The saturation field of the two-orbital Hubbard model on the simple hexagonal lattice

Spin-½ electrons move on an infinite three-dimensional lattice. Each site i also has a second orbital, labelled i′. The bond vectors, in the lattice basis, are of two types:
  α: (1,0,0), (0,1,0), (1,1,0), with t = 1, t′ = 0.2
  β (between layers): (0,0,1), with t = 0.5, t′ = 0.1
Each site has eight bonds.

  H = Σ_bonds [−t T_ij − t′ T_i′j′] + Σ_sites [U d_i + U₂ d_i′ + U′ n_i n_i′],

with T_ij = Σ_σ (c†_iσ c_jσ + h.c.), n_i = n_i↑ + n_i↓ and d_i = n_i↑ n_i↓. Here U = 4, U₂ = 4 and U′ = 4. There are n = 2 electrons per site. A field adds −ω times the total Sᶻ. What is the least ω = ω_c at which the state with all spins up is a ground state?

Bounds are rounded outwards (lower ones down, upper ones up), and Lanczos's values of Δ up; a tiny safety margin can shift even round values. Percentages come from the printed bounds.

A lower bound on ω_c. The polarized state cannot hop, and is an eigenstate of H with energy 4 per site. If one flipped spin changes H by Δ, a dilute gas of them wins for ω < −Δ. Apply S⁻_i, summed over the cells R with phase exp(ik·R) at k = (0, π, π). Lanczos's recursion from this state has the diagonal elements 0, 4, 4, 4, 4 and squared couplings 18, 25, 1843/75, ≈25.783. Numbers marked ≈ are rounded from exact fractions, which the later steps use. Two vectors give Δ = 2 − √(4 + 18) ≤ −2.6904, and further ones −3.8538, −4.4855 and −4.8933.
A larger basis has every configuration, up to translation, that H reaches in a few steps from a flip within one site. With 140 of them, the lowest Δ is about −1.432 at k = (0, 0, 0), −1.497 at (0, 0, π/2), −1.560 at (0, 0, π), −3.592 at (0, π, 0), −3.882 at (0, π, π/2), −4.133 at (0, π, π), −4.642 at (2π/3, 2π/3, 2π/3) and −4.757 at (2π/3, 2π/3, π). At k = (2π/3, 2π/3, π), the best of 216 values scanned, the proved bounds are:
steps | configurations | ω_c is at least
1 | 36 | 3.3913
2 | 140 | 4.7570
3 | 364 | 5.5180
4 | 756 | 5.9669
The flip can also fall apart. A hole at k = (2π/3, 2π/3, π) changes H by at most −7.9999, and a distant down electron at k = (0, 0, 0) by at most 1.0000, so ω_c ≥ 6.9999, which is better.

An upper bound. Spread the terms of one cell of H − ωSᶻ − μ Σ (n_i + n_i′) over equivalent places in a cluster operator h, or in several (I, II, …). The whole is then a positive sum of symmetric copies of these, so if all spins up is lowest in each, it is an exact ground state. The table has the least ω for which this was proved, with each type of term's total shared equally and with the shares optimized. In equal sharing, each of several clusters counts once for every symmetric copy that it has per cell. Sites are named by position, so 100 is the site at (1,0,0).
row | sites | bonds | equal weights | optimized | excess over 6.9999 | seconds
(a) | 000 010; 000 001 | 1α; 1β | 14.125 | 12.143 | 73% | 0.2
(b) | 000 001 010 | 1α 1β | 16.314 | 11.527 | 65% | 0.6
(c) | 000 001 010 110 | 3α 1β | 10.199 | 8.265 | 18% | 18

Row (a), with sites numbered from 1 as listed, has bonds α 12 in I and β 12 in II. At ω = 12.15 and μ = 7.018, take
  h on I = −3 T_12 − 0.6 T_1′2′ + 3.428(d_1 + d_2)/2 + 3(d_1′ + d_2′)/2 + 2.839(n_1 n_1′ + n_2 n_2′)/2 − 5.425(n_1 + n_2)/2 − 5.264(n_1′ + n_2′)/2 − 10.413(Sᶻ_1 + Sᶻ_2)/2 − 9.113(Sᶻ_1′ + Sᶻ_2′)/2.
  h on II = −0.5 T_12 − 0.1 T_1′2′ + 0.572(d_1 + d_2)/2 + (d_1′ + d_2′)/2 + 1.161(n_1 n_1′ + n_2 n_2′)/2 − 1.593(n_1 + n_2)/2 − 1.754(n_1′ + n_2′)/2 − 1.737(Sᶻ_1 + Sᶻ_2)/2 − 3.037(Sᶻ_1′ + Sᶻ_2′)/2.
All spins up has −17.613 and −4.573. With Sᶻ lower by ½, 1, 3/2, … the lowest levels exceed that by about 0.02, 0.003, 1.86, 3.79, 6.42, 9.12, 14.34, 19.53 on I; 0.004, 0.001, 0.76, 1.37, 2.28, 2.99, 3.91, 4.77 on II. So ω_c ≤ 12.15. The table's 12.143 has a separate certificate, not shown, with less rounded coefficients.

Row (b) has bonds α 13, β 12. At ω = 11.53 and μ = 6, take
  h = −3 T_13 − 0.6 T_1′3′ − 0.5 T_12 − 0.1 T_1′2′ + 2.652 d_1 − 0.415 d_2 + 1.763 d_3 + 1.334 d_1′ + 1.333 d_2′ + 1.333 d_3′ + 1.004 n_1 n_1′ + 1.77 n_2 n_2′ + 1.226 n_3 n_3′ − 2.33 n_1 − 1.563 n_2 − 2.107 n_3 − 2 n_1′ − 2 n_2′ − 2 n_3′ − 5.764 Sᶻ_1 − 0.738 Sᶻ_2 − 5.028 Sᶻ_3 − 3.844 Sᶻ_1′ − 3.843 Sᶻ_2′ − 3.843 Sᶻ_3′.
All spins up has −19.53. The levels exceed that by about 0.0004, 0.001, 0.41, 0.86, 2.56, 3.93, 6.27, 7.97, 10.45, 12.60, 18.43, 23.06. So ω_c ≤ 11.53. The table's 11.527 has a separate certificate.

Row (c) is best, and equal weights reach only 10.199. Result: 6.9999 ≤ ω_c ≤ 8.265. So no larger complex can lie more than 1.2651 per flip below the best of the trial states. The upper bound comes from row (c), by a separate certificate that is not shown.